The Ising ferromagnet in a field on a three-dimensional net with coordination 2, 3 and 5, from its Lee–Yang zeros

The infinite net has sites A to E in each cell (r₁,r₂,r₃). The bonds are A–C(−1,0,0), A–D, A–D(0,0,−1), B–D, B–E, B–E(0,0,−1), C–D, D–E(0,1,0) and their translates, where a bare letter means cell 0. Relative to all spins up, each bond of unlike spins has weight u = e^(−2βJ) = 3/5, and each down spin z = e^(−2βh) = 1/3. Bound p = lim (ln Z)/N per site.

Bounds, including that on the zeros' angle, are rounded outwards (lower ones down, upper ones up). Gaps come from the printed numbers.

By Lee and Yang all zeros lie at z = e^(iθ), so p is the mean of g(x) = ½ ln(4/9 + (1/3)x) over x = 2 − 2cos θ in [0, 4], and g's derivatives alternate in sign. The cluster expansion p = Σ bₖzᵏ gives cₖ = ⟨cos kθ⟩ = −k bₖ, and then ⟨x⟩ = 2 − 2c₁, ⟨x²⟩ = 6 − 8c₁ + 2c₂, and so on.

A cell has one site of coordination 2, three sites of coordination 3 and one site of coordination 5, eight bonds, no triangles and no four-rings. Expanding the density of down spins on Weitz's tree of self-avoiding walks gives, per cell of five sites:
5b₁ = u² + 3u³ + u⁵, so c₁ ≈ −0.2172
5b₂ = u³ + (3/2)u⁴ + (1/2)u⁶ − u⁷ − 4u⁸ − (1/2)u¹⁰, so c₂ ≈ −0.1342
5b₃ = u⁵ + (19/3)u⁶ + 2u⁷ − 13u⁸ − 15u⁹ + 6u¹⁰ + 8u¹¹ + u¹² + 5u¹³ + (1/3)u¹⁵, so c₃ ≈ −0.08033
5b₄ = (7/2)u⁶ + 21u⁷ − (21/4)u⁸ − 63u⁹ − 32u¹⁰ + 50u¹¹ + (193/4)u¹² + 8u¹³ + (29/2)u¹⁴ − 15u¹⁵ − 24u¹⁶ − u¹⁷ − 6u¹⁸ − (1/4)u²⁰, so c₄ ≈ −0.1026
5b₅ = 11u⁷ + 43u⁸ − 43u⁹ − (879/5)u¹⁰ − 25u¹¹ + 180u¹² + 169u¹³ + 102u¹⁴ − (67/5)u¹⁵ − 230u¹⁶ − 195u¹⁷ + 53u¹⁸ + 41u¹⁹ + 27u²⁰ + 49u²¹ + u²² + 7u²³ + (1/5)u²⁵, so c₅ ≈ −0.04143
The next cₖ are about −0.00513, 0.00119, 0.0160, 0.0274, 0.0318, 0.0249, 0.0144, 0.00708.

For k = 0, 1, …, the moments mₖ = ⟨xᵏ⟩ begin 1, 38036/15625, then about 7.46879, 25.0647, 87.8854, 316.254. The means of (4 − x)xᵏ begin 24464/15625, then about 2.26842, 4.81048, 12.3734, 35.2871. These means, and the rules and series below, use the unrounded cₖ.

A Gauss, Radau or Lobatto rule replaces the spectrum by a few weighted nodes with the same moments up to order K, fixing none, one or both ends of x's range as nodes. The others are the roots of a polynomial that is orthogonal under the weight which vanishes at those ends. The rule integrates a Hermite interpolant of g, whose remainder has one sign, so rules with a node at 0 give lower bounds and the others upper bounds.
K = 1: Lobatto gives 0.3914 g(0) + 0.6086 g(4) ≈ −0.159 + 0.175, so p ≥ 0.016.
   Gauss gives g(2.434), so p ≤ 0.114.
K = 2: Radau gives 0.2066 g(0) + 0.7934 g(3.068) ≈ −0.084 + 0.152, so p ≥ 0.068.
   Radau gives 0.61372 g(1.4488) + 0.38628 g(4) ≈ −0.023 + 0.111, so p ≤ 0.088.
K = 3: Lobatto gives 0.1240 g(0) + 0.56918 g(2.1206) + 0.30682 g(4) ≈ −0.05028 + 0.04010 + 0.08827, so p ≥ 0.0780.
   Gauss, from the roots of x² − 4.4612x + 3.3910, gives 0.4191 g(0.9718) + 0.5809 g(3.489) ≈ −0.0552 + 0.1379, so p ≤ 0.0827.
K = 4: Radau, from the roots of x² − 5.110x + 5.382, gives 0.07642 g(0) + 0.4270 g(1.484) + 0.4966 g(3.626) ≈ −0.0310 − 0.0134 + 0.1248, so p ≥ 0.0804.
   Radau, from the roots of x² − 3.545986x + 2.065093, gives 0.3146 g(0.7345) + 0.453055 g(2.81146) + 0.23237 g(4) ≈ −0.05853 + 0.07322 + 0.06685, so p ≤ 0.0816.

Gaps are relative to the last row's midpoint, p ≈ 0.0812, and some odd K are skipped.
K | p ≥ | p ≤ | gap/p
5 | 0.08098 | 0.08128 | 0.37%
6 | 0.081131 | 0.081208 | 0.095%
7 | 0.081169 | 0.081190 | 0.026%
8 | 0.0811793 | 0.0811849 | 0.0069%
10 | 0.08118287 | 0.08118330 | 0.00053%
12 | 0.081183141 | 0.081183175 | 4.2×10⁻⁵%
These rules and 13 exact moments took 4 s. The cluster expansion begins with about 0.072384 + 0.0074561 + 0.00099176 + 0.00031660 ≈ 0.08115. Over a range of z, K = 8 gives:
z | p ≥ | p ≤
1/10 | 0.022415 | 0.022416
1/4 | 0.059008 | 0.059010
1/3 | 0.081179 | 0.081185
1/2 | 0.13043 | 0.13060
3/4 | 0.2182 | 0.2219
9/10 | 0.274 | 0.289

The magnetization is M = ⟨(8/9)/(4/9 + (1/3)x)⟩. That function's derivatives have the opposite signs, so the K = 12 rules swap sides and give 0.81657895 ≤ M ≤ 0.81657977. The lowest node of the upper rule for p, x = 0.300, proves that zeros come within 0.555 radians of z = 1.